Closed-form bounds for linear [3]phenylene in the Hubbard model

The molecule is C₁₈H₁₀, with the SMILES C1=CC=C2C(=C1)C1=CC3=C4C=CC=CC4=C3C=C21. Its 18 carbons, numbered in that order, have one π orbital each, and the 22 bonds are 1–2–3–4–5–6, 7–8–…–18, 1–6, 4–18, 5–7, 7–18, 9–16 and 10–15. The Hamiltonian is H = −t Σ hᵢⱼ + U Σ nᵢ↑nᵢ↓, where hᵢⱼ = Σσ (c†ᵢσ cⱼσ + h.c.) hops along a bond. Here t = 1 and U = 3, so energies are in units of t.

We bracket E₀, the lowest energy of this finite lattice model with 18 π electrons, from the bond graph and its spectrum. Working figures are rounded, while bounds come from interval arithmetic.

Bounds are rounded outwards (lower ones down, upper ones up), and working figures to the nearest. Gaps and percentages come from the printed bounds.

The graph is bipartite, with the nine atoms 1, 3, 5, 8, 10, 12, 14, 16 and 18 on one sublattice and nine on the other, so by Lieb's theorem the ground state has spin 0. Its adjacency matrix A has no zero eigenvalues, and the eigenvalues are ±x, where y = x² solves y⁹ − 22y⁸ + 193y⁷ − 880y⁶ + 2290y⁵ − 3502y⁴ + 3100y³ − 1484y² + 321y − 16 = 0. So x = 2.6353, 2.3557, 1.7212, 1.4773, 1.3283, 1.0953, 0.8290, 0.8009 and 0.2624. Dropping the repulsion gives E₀ ≥ −2Σx ≥ −25.011.

At half filling the repulsion equals 1.5Σ(nᵢ − 1)². Give each atom all of its repulsion and half of each hop. Its d neighbours act as one orbital with hopping √d/2, so that star's lowest energy is 0.75 − √(0.5625 + d). With 10 of degree 2 and eight of degree 3, E₀ ≥ −10×0.8508 − 8×1.1375 = −17.6080.

Langer and Mattis's bound splits H − 13.5 by spin, into two copies of Tσ + 0.75Σsᵢ(nᵢσ − ½), where Tσ is one spin's hopping and sᵢ = 2nᵢ,−σ − 1 = ±1 is conserved. With s the diagonal matrix of those signs, each is at least −½tr√(A² + 0.5625 − 0.75(As + sA)). Changing sign on one sublattice reverses only the last term, so by concavity it can be dropped:
E₀ ≥ 13.5 − tr√(A² + 0.5625) ≈ 13.5 − 2(2.7399 + 2.4722 + 1.8775 + 1.6568 + 1.5254 + 1.3275 + 1.1179 + 1.0972 + 0.7946) = −15.7180, and the certified bound is E₀ ≥ −15.718.

Counting closed walks avoids the eigenvalues. From tr A² = 44, Jensen's inequality gives E₀ ≥ 13.5 − 18√(22/9 + 0.5625) ≥ −17.713. The graph has 22 bonds, 34 two-bond paths, 54 three-bond paths, eight three-armed stars, two 4-cycles, eight tailed 4-cycles and three 6-cycles, so tr A⁴ = 2×22 + 4×34 + 8×2 = 196 and tr A⁶ = 2×22 + 12×34 + 6×54 + 12×8 + 48×2 + 12×8 + 12×3 = 1100. The Gauss rule with these moments of y = x² has nodes at the roots of 199y² − 1397y + 1248, 1.0506 and 5.9695, with weights 12.8994 and 5.1006. It can only overestimate √(y + 0.5625), whose fourth derivative is negative, so E₀ ≥ −15.920, which recovers 90% of the 1.995 that Jensen lost.

For upper bounds, let the two spins fill the negative levels of −A with opposite staggered potentials ±Δ. At Δ = 0.9, with ω = √(x² + Δ²), each eigenvalue ±x contributes −x²/ω to the hopping energy and Δ/ω to the total staggered moment.

x | eigenvalues | ω | x²/ω | Δ/ω
2.6353 | 2 | 2.7847 | 2.4939 | 0.3232
2.3557 | 2 | 2.5218 | 2.2005 | 0.3569
1.7212 | 2 | 1.9423 | 1.5253 | 0.4634
1.4773 | 2 | 1.7299 | 1.2616 | 0.5203
1.3283 | 2 | 1.6045 | 1.0996 | 0.5609
1.0953 | 2 | 1.4176 | 0.8463 | 0.6349
0.8290 | 2 | 1.2236 | 0.5617 | 0.7355
0.8009 | 2 | 1.2048 | 0.5324 | 0.7470
0.2624 | 2 | 0.9375 | 0.0734 | 0.9600

The hopping energy is −21.1894, and the moment per atom is m = 0.58912. Each atom's double occupancy is (1 − mᵢ²)/4, and uneven moments only lower the total, so this spin-density wave's repulsion is at most 13.5(1 − m²) ≈ 8.8147, and E₀ ≤ −12.374. A self-consistent unrestricted determinant reaches −12.378, with |n↑ − n↓| = 0.60 (8, 17), 0.59 (3, 6, 11, 14), 0.58 (1, 2, 12, 13), 0.57 (7, 9, 16, 18) and 0.56 (4, 5, 10, 15) on the atoms in brackets.

The free determinant Φ can also be mixed with Σ(nᵢ↑ − ½)(nᵢ↓ − ½)Φ. Φ's bond orders pᵢⱼ = (sign A)ᵢⱼ are 0.695 (1–2), 0.614 (1–6), 0.685 (3–4), 0.562 (4–5), 0.264 (4–18), 0.642 (7–8) and 0.584 (7–18) up to symmetry. Before rounding, they have Σp⁴ = 3.139 over all pairs and Σp³ = 4.771 over bonds. By Wick's theorem the new state has norm² v = (18 + 2×3.139)/16 = 1.517, and lies (25.011 + 2×4.771)/(4v) = 5.694 above Φ. This two-state mixture has about −11.511 + 2.847 − √(2.847² + 9v), and gives E₀ ≤ −13.328.

A product of singlets puts the six-electron ground state on the hexagons {1, 2, 3, 4, 5, 6}, {7, 8, 9, 16, 17, 18} and {10, 11, 12, 13, 14, 15} (at most −4.4333 each). The other four bonds average to zero, so E₀ ≤ −13.299.

With the two-state mixture, −15.718 ≤ E₀ ≤ −13.328, a gap of 18% of that state's binding energy from separate atoms. Redoing the closed-form constructions at other U, with Δ retuned (to 0, the free determinant, for U ≤ 1), gives:

U | E₀ ≥ | ≤ spin-density wave | ≤ two-state mixture | ≤ product of singlets | gap to the best of these
0.5 | −22.914 | −22.760 | −22.826 | −21.825 | 0.39%
1 | −21.092 | −20.510 | −20.765 | −19.803 | 1.6%
2 | −18.086 | −16.030 | −16.928 | −16.228 | 6.8%
4 | −13.824 | −9.898 | −9.854 | −11.006 | 26%
8 | −9.083 | −5.337 | 3.579 | −6.144 | 48%
16 | −5.172 | −2.728 | 29.923 | −3.180 | 63%